Is there a complete gap above band 1 of a rectangular lattice with plane group pm?

An atom in the infinite continuum has H = −∇² + V with

V = 0.8 cos y + 1.5 sin y + 1.5 cos x sin y.

The coordinates are the phases bᵢ·r of the cell's reciprocal basis, so ∇² = ∂x² + 1.5∂y², with energies in units of ħ²b₁²/2m. Reciprocal vectors G = (h, j) have integer entries, and |G|² = h² + 1.5j². Bound Δ = min E₂(k) − max E₁(k), over the whole Brillouin zone of the primitive cell.

Bounds are rounded outwards (lower ones down, upper ones up), and squared distances are rounded up. Percentages and bounds on Δ come from the printed numbers, unless marked “before rounding” or “by slope”.

Term by term V ≥ −(0.8×1 + 1.5×1 + 1.5×1) = −3.8, and subdividing the cell proves V ≥ v = −3.11.

Symmetry and time reversal leave 1/4 of the zone, a quadrilateral with corners Γ = (0, 0), X = (1/2, 0), Y = (0, 1/2) and S = (1/2, 1/2), where |k|² ≤ 5/8. Plane waves up to a cutoff give upper bounds. On the rest H(k) ≥ d(G) = (|G| − |k|max)² − 3.11. If every d exceeds 0.4, subtracting Σ V|G⟩⟨G|V/(d − 0.4) over them (Schur) gives a lower matrix, whose levels below 0.4 are lower bounds at every k. Where a coarse search puts the edges, the two matrices give:

G² up to | waves | least d | E₁ at S | E₂ at X
4 | 11 | (√5.5 − 0.791)² − 3.11 ≈ −0.7 | ≤ −0.800, no lower bound | ≤ −0.131, no lower bound
9 | 23 | (√10 − 0.791)² − 3.11 ≈ 2.5 | [−1.039, −0.989] | [−0.219, −0.192]
17.5 | 51 | (√22 − 0.791)² − 3.11 ≈ 12.1 | [−1.00629, −1.00616] | [−0.198621, −0.198602]

With 51 waves, the symmetry points and corners show that Δ ≤ −0.198 + 1.007 = 0.809:

k | levels for V = 0 | E₁ | E₂
Γ | 0, 1 (×2) | [−1.059, −1.058] | [0.223, 0.224]
X | 1/4 (×2) | [−1.020, −1.019] | [−0.199, −0.198]
Y | 3/8 (×2) | [−1.041, −1.040] | [0.255, 0.256]
S | 5/8 (×4) | [−1.007, −1.006] | [−0.131, −0.130]

In between, use that H(k) − |k|² is affine in k. Cut the domain into six cells and freeze the lowest state of each centre. Its energy is at least E₁ and convex in k, so the corners prove E₁ ≤ −0.937:

corners | top Ritz value there
Γ, Y, (1/4, 1/4) | −0.965, −0.937, −1.011
Γ, X, (1/4, 1/4) | −0.998, −0.938, −0.993
(1/4, 1/4), Y, (1/4, 1/2) | −0.982, −1.008, −1.006
(1/4, 1/4), (1/4, 1/2), S | −0.980, −1.005, −0.959
(1/4, 1/4), X, (1/2, 1/4) | −0.988, −0.971, −0.993
(1/4, 1/4), (1/2, 1/4), S | −0.987, −0.993, −0.952

For E₂, cut the domain afresh, and in each cell add to the lower matrix a large multiple of the projector on the centre's lowest state. That has rank one, so the least eigenvalue μ is still at most E₂. For any point c, μ − |k − c|² is concave in k, so its least value at the corners bounds the whole cell. With rounded entries this gives E₂ ≥ −0.232:

corners | μ there | c | squared distance to c | least difference
Γ, Y, (1/4, 1/4) | 0.218, 0.250, −0.057 | (1/4, 1/4) | 0.157, 0.157, 0 | −0.057
Γ, (1/4, 0), (1/4, 1/4) | 0.204, −0.074, −0.047 | (0.25, 0.09) | 0.075, 0.013, 0.039 | −0.087
(1/4, 0), X, (1/4, 1/4) | −0.076, −0.232, −0.046 | X | 0.063, 0, 0.157 | −0.232
(1/4, 1/4), Y, S | −0.041, 0.207, −0.197 | S | 0.157, 0.250, 0 | −0.198
(1/4, 1/4), X, (1/2, 1/4) | −0.071, −0.208, −0.177 | (0.5, 0.08) | 0.106, 0.010, 0.044 | −0.221
(1/4, 1/4), (1/2, 1/4), S | −0.073, −0.176, −0.140 | (0.5, 0.33) | 0.073, 0.010, 0.044 | −0.186

Conversely, E₁ ≥ −1.00629 at S and E₂ ≤ −0.198602 at X, so Δ ≤ 0.807688. The slack is the distance to that, as a share of its size. Now bisect the worst cell repeatedly, each half keeping its parent's bound if that is better. Here the corner values and distances aren't rounded. For comparison, the last column uses only that √(E + 3.11) has slope at most 1 in k, with at least as many cells.

cells | max E₁ ≤ | min E₂ ≥ | Δ ≥ | slack | time | Δ ≥, by slope
2 + 2 | −0.800 | −0.296 | 0.504 | 38% | 12 ms | −1.895
6 + 6 | −0.937 | −0.232 | 0.705 | 13% | 50 ms | −0.717
24 + 24 | −0.9971 | −0.1987 | 0.7984 | 1.1% | 0.2 s | 0.052
100 + 24 | −1.00615 | −0.19870 | 0.80745 | 0.029% | 0.5 s | 0.487

So 0.80745 ≤ Δ ≤ 0.807688, and the gap is complete. Before rounding, the cutoff's uncertainty in the two levels behind the upper bound makes up 61% of this interval. Discarding the cells whose bounds rule them out puts the maximum within 0.13 of S and the minimum within 0.025 of X, up to symmetry, so the gap is indirect.

The same proof at other depths gives:

V scaled by | max E₁ | min E₂ | Δ
0.25 | [0.292, 0.294] | [0.220, 0.221] | [−0.074, −0.071]
0.5 | [−0.098, −0.097] | [0.132, 0.133] | [0.229, 0.231]
0.75 | [−0.534, −0.532] | [−0.009, −0.008] | [0.523, 0.526]
1 | [−1.00629, −1.00615] | [−0.19870, −0.198602] | [0.80745, 0.807688]

The gap opens between 0.25 and 0.5 times this depth.